Ground-state conditions that use the Hamiltonian: 9 electrons in 7 orbitals of GeCl at 3.75 Å

GeCl, with its nuclei 3.75 Å apart along z. We keep 9 electrons in 7 localized ROHF/def2-SVP orbitals of the doublet, and freeze the other 40. Filled in the mean field: 1 = s(Ge), 2 = px(Cl), 3 = py(Cl), 4 = σ(Ge–Cl). Half filled: 5 = px(Ge). Empty: 6 = σ*(Ge–Cl), 7 = py(Ge).

H = Σ h_pq E_pq + ½ Σ (pq|rs)(E_pq E_rs − δ_qr E_ps), where E_pq = a_p†a_q + b_p†b_q, and a and b annihilate up and down electrons. Our bounds are for this finite model, defined by these rounded integrals, with h_pq = h_qp, (pq|rs) = (qp|rs) = (rs|pq) and all others zero. All energies are in millihartree.
h11 = −2298, h22 = −2942, h33 = −2940, h44 = −2841, h55 = −1915, h66 = −2149, h77 = −1919, h14 = −53, h16 = −146, h25 = 39, h37 = 59, h46 = 346
(11|11) = 421, (11|22) = 136, (11|33) = 136, (11|44) = 178, (11|55) = 371, (11|66) = 336, (11|77) = 369, (22|22) = 522, (22|33) = 463, (22|44) = 410, (22|55) = 135, (22|66) = 202, (22|77) = 136, (33|33) = 521, (33|44) = 410, (33|55) = 135, (33|66) = 202, (33|77) = 137, (44|44) = 424, (44|55) = 170, (44|66) = 239, (44|77) = 171, (55|55) = 364, (55|66) = 296, (55|77) = 321, (66|66) = 319, (66|77) = 295, (77|77) = 361
(14|14) = 9, (15|15) = 81, (16|16) = 67, (17|17) = 79, (23|23) = 29, (24|24) = 25, (25|25) = 1, (26|26) = 5, (34|34) = 25, (36|36) = 5, (37|37) = 2, (45|45) = 3, (46|46) = 71, (47|47) = 3, (56|56) = 18, (57|57) = 21, (67|67) = 18
(11|14) = −4, (11|16) = −6, (11|25) = 8, (11|37) = 11, (11|46) = 73, (22|14) = 6, (22|16) = 23, (22|25) = −16, (22|37) = −19, (22|46) = −113, (33|14) = 6, (33|16) = 23, (33|25) = −13, (33|37) = −23, (33|46) = −113, (44|14) = 9, (44|16) = 29, (44|25) = −9, (44|37) = −14, (44|46) = −96, (55|14) = −1, (55|16) = 2, (55|25) = 8, (55|37) = 9, (55|46) = 60, (66|14) = 4, (66|16) = 11, (66|25) = 3, (66|37) = 4, (66|46) = 36, (77|16) = 4, (77|25) = 6, (77|37) = 11, (77|46) = 59
(12|15) = 2, (13|17) = 3, (14|16) = 25, (15|24) = 2, (15|56) = 2, (16|46) = −3, (17|34) = 2, (17|47) = 1, (17|67) = 4, (23|27) = −2, (23|35) = −1, (24|26) = −11, (24|56) = 2, (25|37) = 1, (25|46) = 7, (26|45) = 1, (27|57) = 1, (34|36) = −11, (34|67) = 2, (35|57) = 1, (36|47) = 1, (37|46) = 10, (45|56) = 7, (47|67) = 7

We want to raise a lower bound on the energy E of the lowest doublet by using that it is an eigenstate, and not just any state. The variational 2-RDM (two-electron reduced density matrix) lower bound, or bootstrap, is a semidefinite program. Its unknowns are the one- and two-body moments (expectation values), and it minimizes ⟨H⟩ under conditions that the true state meets. The moments that it finds, the minimizer, need not be those of any state. They can be taken real, and averaged over spin rotations and the changes of orbitals' signs that leave H unchanged. For an open shell, averaging over rotations makes the program smaller but the bound weaker. They obey the sum rules ⟨N⟩ = 9, ⟨E_pq N⟩ = 9⟨E_pq⟩ and ⟨S²⟩ = ¾. The usual conditions are ⟨O†O⟩ ≥ 0 for every O that removes two electrons (the P condition), adds two (Q) or moves one (G), and each splits into a singlet and a triplet block by the spin of O. We first tried the removal and attachment conditions below on top of P, Q and G, with thresholds just under the exact ones, but together they closed under 1% of the gap. So, to give them more to do, we start with P and Q alone. At each step we try further conditions, going on to larger ones, up to a limit, if none gains much. We shortlist them by their results, and from that list keep the cheapest that gains at least half as much as the best.

For orbital 1, say, α1 = a1†a1, β1 = b1†b1, α1′ = 1 − α1, n1 = E11, m1 = 2 − n1, q1 = n1 − 1, S1 is its spin, and z1, s1 and d1 project on zero, single and double occupation. A configuration lists the number of electrons in each orbital. The upper bound comes from a trial state, here the lowest doublet eigenvector, at −13814.145. Its main configurations, with their weights rounded down, are 2222100 79.8%, 2221110 10.0%, 2220120 5.4%, 2212101 1.4%, 0222102 1.1%, 2211111 0.90%. Numbers are computed in floating point unless they are called proved. Proved bounds are rounded outwards. Unproved energies and gains can be off by 1 in their last digit, as we round them so that they add up. Working uses the printed numbers, an expectation value given without working uses the unrounded moments, and a 0 may be a small number rounded.

If O takes the state into sectors whose energies are all at least E + Δ, then ⟨O†[H, O]⟩ ≥ Δ⟨O†O⟩. With O a combination of single annihilators (removal) or creators (attachment), this is a matrix condition on the two-body moments, as in the extended Koopmans theorem.

We need proved thresholds Δ. The trial state proves E ≤ −13814.145, and P, Q and G prove these bounds on the neighbouring sectors, all rounded outwards.
Removing an electron gives a singlet, at least −13541.502, or a triplet, at least −13542.281. So removal energies are at least −13542.281 − (−13814.145) ≥ 271.
Adding an electron gives a singlet, at least −13838.718, or a triplet, at least −13883.100. So attachment energies are at least −13883.100 − (−13814.145) ≥ −69.

Step 1. P and Q give −13883.979, which leaves a gap of 69.834. We show a few of the moments, rounded, in units of 10⁻³. We mostly pick ones that differ a lot from the trial state's, or that a test below depends on.
moment | meaning | trial state | minimizer
n7 | electrons in py(Ge) | 53 | 954
n6n7 | electrons in σ*(Ge–Cl) times electrons in py(Ge) | 19 | 1638
q5n7 | excess electrons in px(Ge) times electrons in py(Ge) | 0 | −939
S6·S7 | spin correlation of σ*(Ge–Cl) and py(Ge) | 0 | 368
E61 | an electron from s(Ge) to σ*(Ge–Cl) | 26 | 74
E64 | an electron from σ(Ge–Cl) to σ*(Ge–Cl) | 216 | 256
E75² | a pair from px(Ge) to py(Ge) | 0 | 3
Against the trial state, the minimizer changes the terms of H that move no electrons by +80.55. Among the others, it saves most on moving an electron from σ(Ge–Cl) to σ*(Ge–Cl) (−107.88).

The largest Δ at which each condition holds in the trial state is 316 for removal and −61 for attachment, and in the minimizer 106 and −49. That leaves out the eigenvectors of the right-hand side's matrix with eigenvalues under 0.0001.

At each step we search separately for broken removal and attachment inequalities, and reserve up to two numbered tests for them in this step, and up to one in each later step, even if other kinds of test promise more. To find the other numbered tests, we scan thousands of simple inequalities at the minimizer, and pick a few that it breaks, favouring short ones with a large estimated gain.

(1) This tests the energy of removing an electron from σ(Ge–Cl) and σ*(Ge–Cl), with O = b4 + 2 b6. We write out the commutator's largest terms, with the moments as plain numbers, and add the others last.
⟨O†[H, O]⟩ = ⟨−627.5 n6n7 + 316.5 − 280.5 n7 − 630.5 q5n6 + 291.5 m2n6 − 1348 d6 + 291.5 m3n6 + …⟩ = −627.5(1.638) + 316.5 − 280.5(0.9535) − 630.5(−0.3728) + 291.5(0.7618) − 1348(0.1559) + 291.5(0.7007) + 853.89 ≈ 326.3
⟨O†O⟩ = ⟨1 − ½ m4 + 2 n6 + 2 E64⟩ = 2.2969
With Δ = 271, ⟨O†[H, O]⟩ − Δ⟨O†O⟩ = 326.3 − 271(2.2969) ≈ −296.16, which is impossible. The trial state gives 85.2. Mixing in 296.16/381.36 ≈ 78% of the trial state would repair it, so alone it can close at most that much of the gap.

(2) An orbital that is empty or doubly occupied acts as a spin ½ (Anderson's pseudospin), which adding a pair flips. W = ¼[(n5 − 1)(n7 − 1) − (E57² + E75²)] is a product of the pseudospins of px(Ge) and py(Ge). It is ¼ or −¾ if neither is singly occupied, and otherwise 0. So W ≥ −¾(1 − s5).
⟨¾(1 − s5) + W⟩ = ⟨¾ − ¼ q5 − ¾ s5 + ¼ q5n7 − ½ E75²⟩ = 750 − ¼(−29) − ¾(968) + ¼(−939) − ½(3) = −205, which is impossible. The trial state gives 0.4.

Erdahl's T1 condition is ⟨O†O + OO†⟩ ≥ 0 for any sum O of products of three annihilators. The three-body terms cancel. T2 is like T1, but for products of a creator followed by two annihilators. Braces limit O to some orbitals. Three sets in braces give the orbitals for each of O's three factors. We can ask that a few orbitals have a positive reduced density matrix, with only the electron numbers and spins that the other orbitals can complete. Its higher moments are new unknowns, shared with any other condition on those orbitals.
A condition's cost is its number of Lagrange multipliers: one for an equation or inequality, and r(r + 1)/2 for each spin block with r rows, which makes 3724 for P, Q and G. Its least eigenvalue is that of its matrix at the current minimizer, in the moments' units, with a row for each distinct product of operators. Its gain is the rise in the bound when we add it and solve again. A density matrix has a row for each allowed state. Higher moments are chosen to make the least eigenvalue as large as possible, even where kept conditions share them.
To search for good orbitals for a type of condition, we estimate the gains of many choices, solve with up to three of the most promising, and list the best. Other candidates may just take the orbitals of a numbered test. In all we solve with 11 conditions, and list 9.
condition | cost | least eigenvalue | gain
(1) alone | 1 | – | 5.492
(2) alone | 1 | – | 3.375
T1 on {5}{7}{2,5,7} | 11 | −453 | 7.797
density matrix of {5,7} | 15 | −113 | 8.322
removal energies ≥ 271 | 28 | – | 7.472
attachment energies ≥ −69 | 28 | – | 0.000
T2 on {5,6,7} | 423 | −586 | 11.392
singlet G | 1225 | −938 | 42.134
triplet G | 1225 | −175 | 8.419
We keep singlet G, and the gap falls to 27.700.

Step 2.
moment | meaning | trial state | minimizer
n7 | electrons in py(Ge) | 53 | 568
s5 | px(Ge) singly occupied | 999 | 517
z1 | s(Ge) empty | 18 | 166
q5n7 | excess electrons in px(Ge) times electrons in py(Ge) | 0 | −424
E51² | a pair from s(Ge) to px(Ge) | 0 | −355

(3) An odd number of electrons in σ*(Ge–Cl) leaves a net spin. With Y = n6 − 1 and T = 2 S1 + S6, Y + 2Tz is odd, so its square is at least 1, and averaging over rotations gives 3Y² + 4T² ≥ 3.
⟨Y²⟩ = ⟨1 − n6 + 2 d6⟩ = 1000 − 204 + 2(98) = 992
⟨T²⟩ = ⟨3 s1 + ¾ s6 + 4 S1·S6⟩ = 3(−237) + ¾(8) + 4(−2) = −713
⟨3Y² + 4T² − 3⟩ = 3(992) + 4(−713) − 3000 = −2876, which is impossible. The trial state gives 31.

(4) This tests the spins and occupations of s(Ge), px(Ge) and py(Ge) with the T1 operators u = a1a5b7 and v = a1b5a7, writing (u,v) for ⟨u†v + vu†⟩.
(u,u) = ⟨α1α5β7 + α1′α5′β7′⟩ = ⟨¼ m1 + ¼ n7 − ¼ m1q5 − ¼ m1n7 + ¼ q5n7 + ⅓ S1·S5 − ⅓ S1·S7 − ⅓ S5·S7⟩ = ¼(94) + ¼(568) − ¼(90) − ¼(182) + ¼(−424) + ⅓(1) − ⅓(1) − ⅓(36) = −20.5, which is already impossible
(v,v) = ⟨α1β5α7 + α1′β5′α7′⟩ = ⟨¼ m1 + ¼ n7 − ¼ m1q5 − ¼ m1n7 + ¼ q5n7 − ⅓ S1·S5 + ⅓ S1·S7 − ⅓ S5·S7⟩ = ¼(94) + ¼(568) − ¼(90) − ¼(182) + ¼(−424) − ⅓(1) + ⅓(1) − ⅓(36) = −20.5, which is already impossible
(u,v) = ⟨−a5†b7†b5a7⟩ = ⟨⅔ S5·S7⟩ = ⅔(36) = 24
For O = u − v, (O,O) = −20.5 + (−20.5) − 2(24) = −89, which is impossible. The trial state gives 7.

The stability condition is ⟨[O†, [H, O]]⟩ ≥ 0 for every combination O of the E_pq, which keeps N and S and so can't lower the energy.
We solve with 13 conditions, and list 11.
condition | cost | least eigenvalue | gain
(4) alone | 1 | – | 2.269
(3) alone | 1 | – | 12.714
density matrix of {1,6} | 15 | −30 | 14.723
removal energies ≥ 271 | 28 | – | 0.000
attachment energies ≥ −69 | 28 | – | 0.000
density matrix of {1,5,7} | 104 | −7.5 | 18.872
T1 on {1}{4,5,7}{5,6,7} | 126 | −45 | 7.853
T2 on {1,4,6} | 423 | −122 | 17.797
T2 on {5,6,7} | 423 | −44 | 0.737
stability condition | 1225 | – | 0.000
triplet G | 1225 | −120 | 17.611
The last addition has cut the gain of removal energies ≥ 271 from 7.472 to 0.000. We keep (3) alone, and the gap falls to 14.986.

Step 3.
moment | meaning | trial state | minimizer
n7 | electrons in py(Ge) | 53 | 553
s5 | px(Ge) singly occupied | 999 | 557
z1 | s(Ge) empty | 18 | 62
S1·S5 | spin correlation of s(Ge) and px(Ge) | 1 | 15
E51² | a pair from s(Ge) to px(Ge) | 0 | −207

(5) W = S1·S2 − 3 S1·S5 vanishes unless s(Ge) has an unpaired electron. If only orbital 2 has one too, W ≥ −¾, and if only 5 has, W ≥ −¾. If both have, W is −½ in the quartet and ½ ± ½√13 in the doublets. So, rounding down, W ≥ −(11/8) s1.
⟨(11/8) s1 + S1·S2 − 3 S1·S5⟩ = (11/8)(−21) + (−10) − 3(15) ≈ −84, which is impossible. The trial state gives 2.2.

(6) The spin of σ*(Ge–Cl) can couple to s(Ge) only while that holds one electron, and S1·S6 is −¾ in a singlet and ¼ in a triplet. So S1·S6 ≤ ¼ s1.
⟨¼ s1 − S1·S6⟩ = ¼(−21) − 16 = −21.25, which is impossible. The trial state gives 0.9.

We solve with 13 conditions, and list 10.
condition | cost | least eigenvalue | gain
(6) alone | 1 | – | 1.856
attachment energies ≥ −69 | 28 | – | 0.000
removal energies ≥ 271 | 28 | – | 0.000
T2 on {1,5} | 39 | −32 | 3.432
(6) for every choice of orbitals | 42 | – | 5.251
density matrix of {1,2,5} | 104 | −2.6 | 3.942
density matrix of {1,5,7} | 104 | −2.6 | 6.158
(5) for every choice of orbitals | 210 | – | 5.554
T1 on {1}{4,5,6,7}{1,4,5,6,7} | 231 | −38 | 3.583
triplet G | 1225 | −35 | 4.897
We keep T2 on {1,5}, and the gap falls to 11.554.

Step 4. The unit is now 10⁻⁴.
moment | meaning | trial state | minimizer
n7 | electrons in py(Ge) | 531 | 7226
s5 | px(Ge) singly occupied | 9994 | 3719
z1 | s(Ge) empty | 182 | 450
q5n7 | excess electrons in px(Ge) times electrons in py(Ge) | −1 | −5618
E51² | a pair from s(Ge) to px(Ge) | 0 | −2419
Against the trial state, the minimizer changes the terms of H that move no electrons by +18.25. Among the others, it saves most on moving a pair from s(Ge) to px(Ge) (−19.59), then an electron from σ(Ge–Cl) to σ*(Ge–Cl) (−10.42).

(7) An odd number of electrons in py(Ge) leaves a net spin. With Y = n7 − 1 and T = 2 S1 − S7, Y + 2Tz is odd, so 3Y² + 4T² ≥ 3.
⟨Y²⟩ = ⟨1 − n7 + 2 d7⟩ = 10000 − 7226 + 2(34) = 2842
⟨T²⟩ = ⟨3 s1 + ¾ s7 − 4 S1·S7⟩ = 3(0) + ¾(7157) − 4(187) ≈ 4620
⟨3Y² + 4T² − 3⟩ = 3(2842) + 4(4620) − 30000 = −2994, which is impossible. The trial state gives 330.

(8) This tests the spins and occupations of s(Ge), px(Ge) and py(Ge) with the T1 operators u = a1a5b7, v = a1b5a7 and w = b1a5a7.
(u,u) = ⟨α1α5β7 + α1′α5′β7′⟩ = ⟨¼ m1 + ¼ n7 − ¼ m1q5 − ¼ m1n7 + ¼ q5n7 + ⅓ S1·S5 − ⅓ S1·S7 − ⅓ S5·S7⟩ = 3
(v,v) = ⟨α1β5α7 + α1′β5′α7′⟩ = ⟨¼ m1 + ¼ n7 − ¼ m1q5 − ¼ m1n7 + ¼ q5n7 − ⅓ S1·S5 + ⅓ S1·S7 − ⅓ S5·S7⟩ = 127
(w,w) = ⟨β1α5α7 + β1′α5′α7′⟩ = ⟨¼ m1 + ¼ n7 − ¼ m1q5 − ¼ m1n7 + ¼ q5n7 − ⅓ S1·S5 − ⅓ S1·S7 + ⅓ S5·S7⟩ = 266
(u,v) = ⟨−a5†b7†b5a7⟩ = ⟨⅔ S5·S7⟩ = 263
(u,w) = ⟨−a1†b7†b1a7⟩ = ⟨⅔ S1·S7⟩ = 124
(v,w) = ⟨−a1†b5†b1a5⟩ = ⟨⅔ S1·S5⟩ = 0
For O = 3u − 2v − w, (O,O) = 9(3) + 4(127) + 266 − 12(263) − 6(124) + 4(0) = −3099, which is impossible. The trial state gives 618. So alone it can close at most 3099/3717 ≈ 83% of the gap.

T2′ extends T2 by letting each of its two squares add its own single annihilators, on any of the same orbitals, to O.
We solve with 21 conditions, and list 12. From a long list like this one we also drop some at random, but never the best of all.
condition | cost | least eigenvalue | gain
(7) alone | 1 | – | 1.763
(8) alone | 1 | – | 0.753
attachment energies ≥ −69 | 28 | – | 0.000
removal energies ≥ 271 | 28 | – | 0.000
T1 on {1,5,7} | 37 | −225 | 1.144
(7) for every choice of orbitals | 42 | – | 1.812
density matrix of {1,5,7} | 104 | −24 | 2.726
density matrices of {1,2,7}, {1,4,7}, {1,5,7} and {1,6,7} | 416 | −26 | 4.234
T1 on {1,4,6}{1,5,6,7}{4,5,6,7} | 796 | −363 | 4.349
T1 on {1,4,5,6,7} | 875 | −364 | 4.351
T2′ on {1,6,7}†{6,7}{1,4,6} | 981 | −423 | 4.054
triplet G | 1225 | −365 | 2.630
We keep the density matrix of {1,5,7}, and the gap falls to 8.828.

Step 5. The unit is now 10⁻⁵.
moment | meaning | trial state | minimizer
n7 | electrons in py(Ge) | 5306 | 47256
s5 | px(Ge) singly occupied | 99935 | 62195
z1 | s(Ge) empty | 1822 | 3185
E41 | an electron from s(Ge) to σ(Ge–Cl) | 2092 | 3477
E64 | an electron from σ(Ge–Cl) to σ*(Ge–Cl) | 21566 | 20929

(9) This tests the amplitude for moving an electron from s(Ge) to σ(Ge–Cl) with the G operators u = b1†a1, v = b1†a6 and w = b4†a1.
⟨u†u⟩ = ⟨α1β1′⟩ = ⟨½ m1 − z1⟩ = ½(6370) − 3185 = 0
⟨v†v⟩ = ⟨β1′α6⟩ = ⟨¼ m1n6 + ⅓ S1·S6⟩ = ¼(11537) + ⅓(85) ≈ 2913
⟨w†w⟩ = ⟨α1β4′⟩ = ⟨½ m4 − ¼ m1m4 + ⅓ S1·S4⟩ = ½(23576) − ¼(5223) + ⅓(−664) ≈ 10261
⟨u†v⟩ = ⟨a6†a1β1′⟩ = ⟨½ E61m1⟩ = ½(−857) = −428.5
⟨u†w⟩ = ⟨−b4†b1 + b4†b1α1′⟩ = ⟨−½ E41 + ½ E41m1⟩ = −½(3477) + ½(−13) = −1745
⟨v†w⟩ = ⟨−a6†b4†b1a1⟩ = ⟨−½ E41E61⟩ = −½(2409) = −1204.5
For O = 7u + v + w, ⟨O†O⟩ = 49(0) + 2913 + 10261 + 14(−428.5) + 14(−1745) + 2(−1204.5) = −19664, which is impossible. The trial state gives 4397. So alone it can close at most 19664/24061 ≈ 82% of the gap.

We solve with 11 conditions, and list 8.
condition | cost | least eigenvalue | gain
(9) alone | 1 | – | 0.337
removal energies ≥ 271 | 28 | – | 0.000
attachment energies ≥ −69 | 28 | – | 0.000
density matrix of {1,4,6} | 104 | −275 | 3.181
T1 on {1}{4,5,6}{1,3,4,5,7} | 321 | −1679 | 1.270
T2 on {1,4,6} | 423 | −3737 | 2.606
T1 on {1,4,5,6,7} | 875 | −4345 | 2.893
triplet G | 1225 | −4437 | 2.730
We keep the density matrix of {1,4,6}, and the gap falls to 5.647.

How much does the threshold matter? The least removal energy, from the sectors' lowest eigenvalues, is 277.0. We impose the removal condition with several thresholds, valid or not.
Δ | bound at the start | with our other additions
171 | −13882.011 | −13819.792
271 | −13876.507 | −13819.792
321 | −13867.441 | −13819.764
366 | −13851.593 | −13791.875
416 | −13811.857 | over 100 above the trial state
From Δ = 366 on, a result lies above the trial state's −13814.145. So a threshold that is only guessed can give a false bound.

Our five additions cost 1473. Leaving out each addition in turn would lose 48.076, 0.000, 0.000, 2.508 and 3.181. So T2 on {1,5}, for one, could now be dropped. For comparison, P, Q and G leave 10.089 alone, or 0.838 with all of T2′.

For the member of the multiplet with Sz = S, which S₊ annihilates, instead of the average over rotations, P, Q and G alone would cost 10675 and leave an energy gap of 4.016.

For the conditions that we kept, the Lagrange multipliers write H as a constant plus terms with nonnegative expectation values (a sum-of-squares certificate, too long to print). Rounding them and the trial state, checking in exact arithmetic and rounding the result outwards proves −13819.793 ≤ E ≤ −13814.145.
Evaluating the certificate in the trial state shows where the remaining gap is, rounded so as to add up: 1.133 in P, 1.031 in Q, 1.971 in singlet G, 0.441 in the density matrix of {1,5,7} and 1.071 in the density matrix of {1,4,6}. The other conditions have under 0.001 each.